Building the Kantorovich potential of five electrons on 10 sites of a honeycomb lattice

A finite lattice model has five electrons, at most one per site. Along two unit vectors at 60°, the sites are A (3,0), B (4,0), C (1,1), D (2,1), E (4,1), F (5,1), G (0,2), H (2,2), J (3,2), K (1,3):

      A B
   C D   E F
  G   H J
     K

The Coulomb pair energy 120/r is rounded to w = 120, 69, 60, 45, 40, 35, 33, 30, 26 at squared distances r² = 1, 3, 4, 7, 9, 12, 13, 16, 21. The mean occupations are ρ = A 0.8, B 0.3, C 0.9, D 0.2, E 0.3, F 0.3, G 0.7, H 0.3, J 0.9, K 0.3. A plan is a mixture of configurations (lists of occupied sites) with these means, and V is the least mean repulsion of any plan. No quantum state with these occupations has less.

The pair energies are
    B  C   D   E   F   G   H   J   K
A 120 69 120  69  45  45  69  60  45
B     45  69 120  69  35  60  69  40
C        120  40  30 120  69  45  60
D             60  40  69 120  69  69
E                120  33  69 120  45
F                     26  45  69  35
G                         60  40  69
H                            120 120
J                                 69

Given any potential u on the sites, call a configuration's repulsion minus its sum of u its net energy. If c is the lowest of the 252 net energies, averaging gives V ≥ c + Σ u_i ρ_i. Start from the Hartree potential Σ_{j≠i} w_ij ρ_j, rounded: u = A 276, B 324, C 277, D 422, E 341, F 232, G 261, H 380, J 264, K 286. The lowest is BDEGH, with c = 695 − 324 − 422 − 341 − 261 − 380 = −1033, so V ≥ −1033 + 1443.7 = 410.7.

If every lowest configuration has at most k electrons in a set S, but ρ(S) > k, raising u on S by δ gains δ(ρ(S) − k), until a fuller configuration ties. Each step scans many sets for an S with a large gain. It lists the configurations that are lowest, then one that ties with them soonest and its present net energy.
1. S = ACGJ has ρ = 3.3 but gets 1 from BDEGH. ADEGH has 2 there, at 714 − 276 − 422 − 341 − 261 − 380 = −966, so δ = 67. Now u = (343, 324, 344, 422, 341, 232, 328, 380, 331, 286), c = −1100, V ≥ 564.8.
2. S = ACDFHJK has ρ = 3.7 but gets at most 3 from ADEGH, BDEGH. ADFGJ has 4 there, at 583 − 343 − 422 − 232 − 328 − 331 = −1073, so δ = 27. Now u = (370, 324, 371, 449, 341, 259, 328, 407, 358, 313), c = −1181, V ≥ 583.7.
3. S = ACJ has ρ = 2.6 but gets at most 2 from ADEGH, ADFGJ. ACFHJ has 3 there, at 621 − 370 − 371 − 259 − 407 − 358 = −1144, so δ = 37. Now u = (407, 324, 408, 449, 341, 259, 328, 407, 395, 313), c = −1255, V ≥ 605.9.
4. S = BCEGJ has ρ = 3.1 but gets 2 from ACFHJ, ACFJK, ADFGJ. ACEGH has 3 there, at 643 − 407 − 408 − 341 − 328 − 407 = −1248, so δ = 7. Now u = (407, 331, 415, 449, 348, 259, 335, 407, 402, 313), c = −1269, V ≥ 613.6.
5. S = B has ρ = 0.3 but gets none from ACEGH, ACFGJ, ACFHJ, ACFJK, ACGHJ, ADFGJ. BCDJK has 1 there, at 655 − 331 − 415 − 449 − 402 − 313 = −1255, so δ = 14. Now u = (407, 345, 415, 449, 348, 259, 335, 407, 402, 313), c = −1269, V ≥ 617.8.
6. S = BEFGHJK has ρ = 3.1 but gets 3 from ACEGH, ACFGJ, ACFHJ, ACFJK, ACGHJ, ADFGJ, BCDJK. BDGJK has 4 there, at 598 − 345 − 449 − 335 − 402 − 313 = −1246, so δ = 23. Now u = (407, 368, 415, 449, 371, 282, 358, 430, 425, 336), c = −1338, V ≥ 620.1.
7. S = AB has ρ = 1.1 but gets 1 from ACEGH, ACFGJ, ACFHJ, ACFJK, ACGHJ, ADFGJ, BCDJK, BDGJK. ABCJK has 2 there, at 622 − 407 − 368 − 415 − 425 − 336 = −1329, so δ = 9. Now u = (416, 377, 415, 449, 371, 282, 358, 430, 425, 336), c = −1347, V ≥ 621.
8. S = EJ has ρ = 1.2 but gets 1 from ABCJK, ACEGH, ACFGJ, ACFHJ, ACFJK, ACGHJ, ADFGJ, BCDJK, BDGJK. ACEGJ has 2 there, at 641 − 416 − 415 − 371 − 358 − 425 = −1344, so δ = 3. Now u = (416, 377, 415, 449, 374, 282, 358, 430, 428, 336), c = −1350, V ≥ 621.6.

The lowest configurations can now be mixed into ρ, and such a plan attains the bound:
probability | configuration | repulsion | sum of u
0.2 | ACEGJ | 69 + 69 + 45 + 60 + 40 + 120 + 45 + 33 + 120 + 40 = 641 | 1991
0.2 | ACFGJ | 69 + 45 + 45 + 60 + 30 + 120 + 45 + 26 + 69 + 40 = 549 | 1899
0.1 | ABCJK | 120 + 69 + 60 + 45 + 45 + 69 + 40 + 45 + 60 + 69 = 622 | 1972
0.1 | ACEGH | 69 + 69 + 45 + 69 + 40 + 120 + 69 + 33 + 69 + 60 = 643 | 1993
0.1 | ACFHJ | 69 + 45 + 69 + 60 + 30 + 69 + 45 + 45 + 69 + 120 = 621 | 1971
0.1 | ACGHJ | 69 + 45 + 69 + 60 + 120 + 69 + 45 + 60 + 40 + 120 = 697 | 2047
0.1 | BCDJK | 45 + 69 + 69 + 40 + 120 + 45 + 60 + 69 + 69 + 69 = 655 | 2005
0.1 | BDGJK | 69 + 35 + 69 + 40 + 69 + 69 + 69 + 40 + 69 + 69 = 598 | 1948
Hence V = 0.2·641 + 0.2·549 + 0.1·622 + 0.1·643 + 0.1·621 + 0.1·697 + 0.1·655 + 0.1·598 = 621.6, which is 100.08 below the mean field, Σ_{i<j} w_ij ρ_i ρ_j = 721.68. Relative to that 100.08, the gap was 211% initially, 38% after step 2, 8.0% after step 4, 1.5% after step 6 and 0.60% after step 7.

Since c doesn't depend on ρ, the same u is a tangent bound for every other density:
charge moved | tangent bound | exact | an optimal plan
0.2 from A to D | 621.6 + 0.2·33 = 628.2 | 632.4 | 0.2 ACFGJ + 0.2 BCDJK + 0.1 ACEGH + 0.1 ACEGJ + 0.1 ACFHJ + 0.1 ACGHJ + 0.1 BDGJK + 0.1 CDEGJ
0.2 from K to H | 621.6 + 0.2·94 = 640.4 | 641.2 | 0.3 ACFHJ + 0.2 ACEGJ + 0.1 ABCGJ + 0.1 ACEGH + 0.1 ACGHJ + 0.1 BCDGJ + 0.1 BDGJK
0.4 from C to H | 621.6 + 0.4·15 = 627.6 | 634.2 | 0.2 ACFHJ + 0.2 BDGJK + 0.1 ABGHJ + 0.1 ACEGH + 0.1 ACEJK + 0.1 ACGHJ + 0.1 AEGHJ + 0.1 AFGHJ
0.6 from C to F | 621.6 − 0.6·133 = 541.8 | 573 | 0.2 ACFJK + 0.2 AFGHJ + 0.2 BDFGJ + 0.1 ABFGJ + 0.1 ACEJK + 0.1 AEFGH + 0.1 AEFGJ